Density-matrix bounds for the acrolein radical anion (H₂CCHCHO⁻) as the C1–C2 bond stretches, (7e, 7o)

The model geometry is planar Cs, with these bond lengths in Å: C1–C2 1.40; C2–C3 1.42; C3–O 1.26; C1–H1 1.09; C1–H2 1.09; C2–H3 1.10; C3–H4 1.13. Angles: C3–C2–C1 127°, O–C3–C2 128°, H3–C2–C1 118°, H1–C1–C2 122°, H2–C1–C2 121°, H4–C3–C2 113°. Dihedrals: O–C3–C2–C1 180°, C3–C2–C1–H1 180°. From there C1–C2 is set to r = 1.2, 1.4, 1.7, 2, 2.4, 2.8 and 3.5 Å, the pieces moving rigidly. At each point H is the Coulomb Hamiltonian of 7 electrons in the 7 natural orbitals of a ²A″ CASSCF/6-31G solution, with 12 inner orbitals (11 a′, 1 a″) kept full. This finite model is defined by its integrals in double precision, and its lower bounds say nothing about the continuum.

Orbitals at 1.4 Å (Cs labels; main atomic weights):
1 (a′): σ(C1–C2, C2–H3); C1 2p 28%, C2 2s 25%, C2 2p 23%
2 (a′): σ(C1–C2, C2–H3); C2 2p 51%, H3 1s 32%
3 (a″): π(C1–C2); C2 2p 48%, C1 2p 41%
4 (a″): π*(C1–C2, C3–O); C1 2p 41%, C3 2p 29%
5 (a″): π*(C–C); C2 2p 42%, C3 2p 30%
6 (a′): σ*(C1–C2, C2–H3); H3 1s 33%, C2 2s 32%, C2 2p 15%
7 (a′): σ*(C1–C2, C2–H3); C2 2p 44%, H3 1s 19%, C1 2p 16%

E(r) is H's lowest doublet eigenvalue, in millihartree (mEh) from −190.628 hartree. The correlation energy will mean its depth below Φ, the high-spin determinant of these orbitals with most weight in that state. How do the lower bounds hold up along this path, and what do they prove about its shape?

Energy bounds are rounded outwards (lower ones down, upper ones up). The gaps and percentages that follow come from the printed numbers.

⟨H⟩ is linear in the one- and two-electron density matrices (the moments), so its minimum under conditions that every state obeys is a lower bound, here certified in interval arithmetic. The minimizing moments are called the optimum. With annihilators a, occupations n = a†a and their total N, ⟨B†B⟩ ≥ 0 for any linear combination B of monomials aa (D), a†a† (Q) or a†a (G). For aaa (T1) or a†aa (T2), the three-electron terms cancel in ⟨B†B + BB†⟩ ≥ 0. With S_z = S = 1/2, the sum rules are ⟨X(N↑ − 4)⟩ = ⟨X(N↓ − 3)⟩ = ⟨XS₊⟩ = 0 for X = 1 or a†a.

Full CI gives the trial state Ψ (²A″), which is numerically exact, so the gaps below are the lower bounds' own slack.
r | natural occupations | weight of Φ | correlation energy | E ≤
1.2 Å | 1.99 1.98 1.96 1.00 0.04 0.02 0.01 | 0.96 | 63.8 | −24.044
1.4 Å | 1.98 1.98 1.94 1.00 0.06 0.02 0.02 | 0.94 | 75.9 | −76.050
1.7 Å | 1.98 1.96 1.94 1.00 0.06 0.04 0.02 | 0.93 | 80.6 | −40.965
2 Å | 1.98 1.94 1.92 1.00 0.08 0.06 0.02 | 0.91 | 87.7 | 14.271
2.4 Å | 1.98 1.93 1.79 1.00 0.21 0.07 0.02 | 0.83 | 109 | 71.522
2.8 Å | 1.98 1.92 1.57 1.00 0.43 0.08 0.02 | 0.69 | 145 | 103.100
3.5 Å | 1.98 1.91 1.23 1.00 0.77 0.09 0.02 | 0.47 | 222 | 119.866
At 3.5 Å, Φ is a poor reference. It may lie well above the Hartree–Fock determinant, which would make the relative gaps there look smaller.

Lower bounds, with each gap as a share of the correlation energy:
r | DQ | DQG | DQG+T1 | DQG+T1+T2
1.2 Å | −184.3 (251%) | −29.38 (8.4%) | −25.049 (1.6%) | −24.140 (0.15%)
1.4 Å | −275.1 (262%) | −82.77 (8.9%) | −77.506 (1.9%) | −76.235 (0.24%)
1.7 Å | −315 (340%) | −49.06 (10%) | −43.15 (2.7%) | −41.318 (0.44%)
2 Å | −357 (423%) | 5.34 (10%) | 11.54 (3.1%) | 13.865 (0.46%)
2.4 Å | −422 (453%) | 61.11 (9.6%) | 68.49 (2.8%) | 71.102 (0.39%)
2.8 Å | −482 (404%) | 92.17 (7.5%) | 100.15 (2.0%) | 102.713 (0.27%)
3.5 Å | −559 (306%) | 109.28 (4.8%) | 117.66 (0.99%) | 119.621 (0.11%)
mean seconds | 0.5 | 0.8 | 1.4 | 9.0

Next is the DQG optimum, uncertified. An eigenvalue is the least value of a condition's mean square over B with coefficients of norm 1 (– if above −10⁻⁵).
r | DQG gap | largest difference from Ψ's occupations | T1 eigenvalue | T2 eigenvalue | gap closed by T1
1.2 Å | 5.336 | 0.0054 | −0.0036 | −0.0058 | 81%
1.4 Å | 6.72 | 0.0071 | −0.0048 | −0.0084 | 78%
1.7 Å | 8.095 | 0.011 | −0.0061 | −0.010 | 73%
2 Å | 8.931 | 0.018 | −0.0089 | −0.013 | 69%
2.4 Å | 10.412 | 0.039 | −0.015 | −0.023 | 71%
2.8 Å | 10.93 | 0.060 | −0.021 | −0.026 | 73%
3.5 Å | 10.586 | 0.085 | −0.023 | −0.024 | 79%

At 1.4 Å, Ψ has the leading weights |2221000⟩ 0.937, |2211100⟩ 0.025, |2201200⟩ 0.010 (digits are occupations of that point's natural orbitals, in order). The DQG optimum violates T1, for example on orbitals 2 [σ(C1–C2, C2–H3)] and 6, 7 [σ*(C1–C2, C2–H3)]. For B = a₇↓a₆↓a₂↓ (braces are anticommutators), {B†, B} = n₂↓n₆↓n₇↓ + (1−n₂↓)(1−n₆↓)(1−n₇↓) = 1 − n₂↓ − n₆↓ − n₇↓ + n₂↓n₆↓ + n₂↓n₇↓ + n₆↓n₇↓ has the mean 0.0004 in Ψ, but −0.0019 in that optimum. Alone, this inequality gives E ≥ −82.71, closing 0.9% of the gap.

That optimum also violates T2, for example on orbitals 4 [π*(C1–C2, C3–O)], 5 [π*(C–C)] and 7 [σ*(C1–C2, C2–H3)]. For B = a†₄↓a₇↑a₅↑, {B†, B} = (1−n₄↓)n₅↑n₇↑ + n₄↓(1−n₅↑)(1−n₇↑) = n₄↓ − n₄↓n₅↑ − n₄↓n₇↑ + n₅↑n₇↑ has the mean 0.0025 in Ψ, but −0.0016 in that optimum. Alone, this inequality gains next to nothing.

At 2.8 Å, where the DQG gap is largest in mEh, Ψ has the leading weights |2221000⟩ 0.694, |2201200⟩ 0.144, |2211100⟩ 0.106. The DQG optimum violates T1, for example on orbitals 3 [σ(C1–C2)] and 5 [σ*(C1–C2)]. For B = a₅↓a₅↑a₃↓, {B†, B} = n₃↓n₅↑n₅↓ + (1−n₃↓)(1−n₅↑)(1−n₅↓) = 1 − n₃↓ − n₅↑ − n₅↓ + n₃↓n₅↑ + n₃↓n₅↓ + n₅↑n₅↓ has the mean 0.001 in Ψ, but −0.011 in that optimum. Alone, this inequality gives E ≥ 92.40, closing 2.1% of the gap.

That optimum also violates T2, for example on orbitals 2 [π(C2–C3)], 4 [C1 2pπ] and 6 [π*(C2–C3, C3–O)]. For B = a†₄↓a₆↑a₂↑, {B†, B} = n₂↑(1−n₄↓)n₆↑ + (1−n₂↑)n₄↓(1−n₆↑) = n₄↓ − n₂↑n₄↓ + n₂↑n₆↑ − n₄↓n₆↑ has the mean 0.002 in Ψ, but −0.008 in that optimum. Alone, this inequality gives E ≥ 92.26, closing 0.8% of the gap.

At 3.5 Å, Ψ has the leading weights |2221000⟩ 0.474, |2201200⟩ 0.258, |2211100⟩ 0.207. The DQG optimum violates T1, for example on orbitals 3 [σ(C1–C2)] and 5 [σ*(C1–C2)]. For B = a₅↓a₅↑a₃↓, {B†, B} = n₃↓n₅↑n₅↓ + (1−n₃↓)(1−n₅↑)(1−n₅↓) = 1 − n₃↓ − n₅↑ − n₅↓ + n₃↓n₅↑ + n₃↓n₅↓ + n₅↑n₅↓ has the mean 0.001 in Ψ, but −0.013 in that optimum. Alone, this inequality, the better of two tried, gives E ≥ 109.34, closing 0.6% of the gap.

One point's lower bound and another's upper bound enclose E(3.5 Å) − E(1.4 Å), which the trial energies put at 195.916.
conditions | at least | at most | width over that
DQG | 109.28 − (−76.050) = 185.33 | 119.866 − (−82.77) = 202.636 | 8.8%
DQG+T1 | 117.66 − (−76.050) = 193.71 | 119.866 − (−77.506) = 197.372 | 1.9%
DQG+T1+T2 | 119.621 − (−76.050) = 195.671 | 119.866 − (−76.235) = 196.101 | 0.22%
DQG proves that 1.4 Å is the lowest of these points in this orbital space, whereas DQ cannot rule out 1.2 Å, 1.7 Å, 2 Å, 2.4 Å, 2.8 Å or 3.5 Å.